Seven quantum particles joined as a network of 9 bonds: bounds from springs

Seven distinguishable particles of mass 1 move in the three-dimensional continuum at zero total momentum. They are bonded along 15, 16, 23, 24, 25, 34, 35, 37, 56, and H = Σpᵢ²/2mᵢ + Σ_bonds v(r), with ħ = 1. Bound the ground-state energy E for v = ln r and v = r.

Bounds are rounded outwards (lower ones down, upper ones up), and the constants in their formulas in the safe direction. Percentages come from the printed numbers.

If the kinetic energy is at least Σap², with each p conjugate to its bond, then E is at least the sum of the lowest levels e(a) of ap² + v. The naive split divides each particle's 1/2m equally among its bonds. Any springs kr²/2 on the bonds give a split that wastes nothing: if their ground state has ⟨r²⟩ = (3/2)D on a bond, then a = kD²/2 and p = Σₗ⟨rₗ·r⟩pₗ/⟨r²⟩ (optimized Hall–Post). In the tables D, a and e are rounded down in turn, and sums count each bond of a row. For k = 1 the normal modes' z = ω² solve (z − 3)(z⁵ − 15z⁴ + 81z³ − 189z² + 180z − 56) = 0, and are 0.615, 1.15, 3, 3.11, 4.62, 5.50, so Σω = ΣD ≈ 9.85.
bonds | naive a | D | a
15, 56 | 1/4 + 1/8 = 3/8 | 1.092493 | 0.596770
16 | 1/4 + 1/4 = 1/2 | 1.154700 | 0.666666
23 | 1/6 + 1/8 = 7/24 | 0.975490 | 0.475790
24 | 1/6 + 1/4 = 5/12 | 1.100884 | 0.605972
25 | 1/6 + 1/8 = 7/24 | 1.039955 | 0.540753
34 | 1/8 + 1/4 = 3/8 | 1.077751 | 0.580773
35 | 1/8 + 1/8 = 1/4 | 1.009969 | 0.510018
37 | 1/8 + 1/2 = 5/8 | 1.304559 | 0.850937

For v = ln r, scaling gives e(a) ≥ 1.04433 + (ln a)/2. The best springs obey k ∝ 1/D, solved by iteration (0.06 s) and rounded.
bond | naive e | e at k = 1 | tuned k | D | a | e
15 (×2) | 0.5539 | 0.7862 | 0.84 | 1.19571 | 0.60048 | 0.7893
16 | 0.6977 | 0.8415 | 0.78 | 1.29099 | 0.64999 | 0.8289
23 | 0.4282 | 0.6729 | 1 | 1.00527 | 0.50528 | 0.7030
24 | 0.6065 | 0.7938 | 0.86 | 1.17065 | 0.58928 | 0.7799
25 | 0.4282 | 0.7369 | 0.93 | 1.07686 | 0.53922 | 0.7355
34 | 0.5539 | 0.7726 | 0.88 | 1.14619 | 0.57805 | 0.7702
35 | 0.3511 | 0.7076 | 0.96 | 1.04613 | 0.52530 | 0.7224
37 | 0.8093 | 0.9636 | 0.61 | 1.64290 | 0.82323 | 0.9470
Summing over bonds gives E ≥ 4.9827 (naive), 7.0613 (k = 1) and 7.0655 (tuned k). Parabolas α + 0.44 kr²/2 that touch v lie above it, so envelope theory gives Σα + (3/2)Σω ≤ −0.0638 + 13.5667 × √0.44, and E ≤ 8.9354. A Gaussian with variances sD has ⟨H⟩ ≤ 3.3917/s + 4.5 ln s + 4.0473, so E ≤ 7.2750 at s = 0.754. Write it as exp(−ρ²/4s). Any function of this hyperradius ρ sees at most −0.75372∇² + 9 ln ρ − 8.7047 in 18 dimensions, the operator that reproduces those terms, so E ≤ 7.2336.
Thus 7.0655 ≤ E ≤ 7.2336. Relative to ⟨T⟩ = 4.5, the three splits fall short by 50%, 3.8% and 3.7%, and the envelope misses by 38%. Tuning the springs closes 2% of the gap left at k = 1.

For v = r, scaling gives e(a) ≥ 2.3381 a^(1/3). The best springs obey k ∝ 1/√D, solved by iteration (0.06 s) and rounded.
bond | naive e | e at k = 1 | tuned k | D | a | e
15 (×2) | 1.686 | 1.96848 | 0.93 | 1.134589 | 0.598590 | 1.97048
16 | 1.855 | 2.04251 | 0.9 | 1.210455 | 0.659340 | 2.03500
23 | 1.550 | 1.82530 | 1 | 0.989117 | 0.489176 | 1.84226
24 | 1.746 | 1.97855 | 0.93 | 1.133859 | 0.597820 | 1.96963
25 | 1.550 | 1.90485 | 0.97 | 1.055975 | 0.540815 | 1.90493
34 | 1.686 | 1.95073 | 0.94 | 1.109678 | 0.578751 | 1.94846
35 | 1.472 | 1.86806 | 0.98 | 1.026014 | 0.515825 | 1.87512
37 | 1.999 | 2.21562 | 0.83 | 1.423524 | 0.840964 | 2.20693
Summing over bonds gives E ≥ 15.230 (naive), 17.72258 (k = 1) and 17.72329 (tuned k). Parabolas α + 0.772 kr²/2 that touch v lie above it, so envelope theory gives Σα + (3/2)Σω ≤ 6.255 + 14.247 × √0.772, and E ≤ 18.773. A Gaussian with variances sD has ⟨H⟩ ≤ 3.5617/s + 15.283 √s, so E ≤ 17.775 at s = 0.601. Functions of its hyperradius see at most −0.79149∇² + 3.6526 ρ in 18 dimensions, so E ≤ 17.764.
Thus 17.72329 ≤ E ≤ 17.764. Relative to the best upper bound, the three splits fall short by 14%, 0.23% and 0.23%, and the envelope misses by 5.7%. Tuning the springs closes 2% of the gap left at k = 1.